The lowest [3,1]P° level of four electrons on a many-valley donor of charge 28, by a homotopy in the repulsion

In an isotropic effective-mass model, four electrons with spin and valley labels are bound to a fixed charge Z = 28. In the continuum and in effective hartree, H = Σᵢ(pᵢ²/2 − 28/rᵢ) + Σᵢ<ⱼ 1/rᵢⱼ. The sector [3,1]P° has an orbital function of Young symmetry [3,1] (three electrons can share an orbital, but not four), L = 1 and odd parity, with multiplets at E₁ ≤ E₂ ≤ …. Enclose E₁, starting from the fact that E₃ and the levels below it are at least what they would be without repulsion.

Bounds on energies are rounded outwards (lower ones down, upper ones up). Gaps and distances come from the printed numbers.

In lengths 1/Z, H/Z² = H₀ + λV, where H₀ is hydrogenic, V is the repulsion and λ = 1/Z. As V ≥ 0, each level eₖ(λ) rises with λ, so a lower bound proved at one λ holds at all larger ones. Near λ = 0:
k | configuration | eₖ(0) | slope
1 | 1s³2p | −13/8 ≥ −1.62500 | 2.5863
2 | 1s³3p | −14/9 ≥ −1.55556 | 2.1969
3 | 1s³4p | −49/32 ≥ −1.53125 | 2.0577

Temple's inequality needs a lower bound on e₂ above the trial energy. To first order, e₁ passes e₂(0) at Z = 2.5863/0.06944 = 37.2. So we start higher, from ρ = e₃(0), and raise λ, if there's room, until the level beneath has nearly reached ρ. The Lehmann–Goerisch method, in ball arithmetic, then bounds all levels under ρ from below, and the best bound so far on the top one is the next ρ. The trial functions are sums of Gaussians exp(−Σ aᵢⱼ rᵢ·rⱼ) times one component of a vector u, with u linear in the rᵢ, projected on [3,1]P°.

1. λ = 0.0106, with ρ = −1.53125 ≤ e₃. First order would put e₂ at −1.5323. With 280 Gaussians (210 s) the Ritz values are −1.59777 and −1.53240, and the lower bounds −1.59779 and −1.53317. The top Ritz value is 0.00115 below ρ, and the new bound on e₂ is 0.00077 below that.

So E₂ ≥ −1.53317Z² for every Z ≤ 94.3. The chain has kept 92% of the distance from e₂(0) to e₃(0). With this ρ, one vector of 240 Gaussians, reoptimized for each Z, gives the following, where gaps are relative to the upper bound's rise above e₁(0).
Z | e₁ ≤ | distance below ρ | e₁ ≥ | gap
27 | −1.531542 | −0.001628 | no bound | –
28 | −1.534799 | 0.001629 | −1.535163 | 0.40%
29 | −1.537837 | 0.004667 | −1.537962 | 0.14%
31 | −1.543338 | 0.010168 | −1.543394 | 0.069%

For Z = 28, multiplying by 784 gives −1203.568 ≤ E₁ ≤ −1203.282 and E₂ − E₁ ≥ 1.2. The bare e₂(0) would have been 0.021 too low. No such chain can start above H₀'s continuum, which is no higher than −3/2 in this sector. To first order e₁ gets there at Z = 21.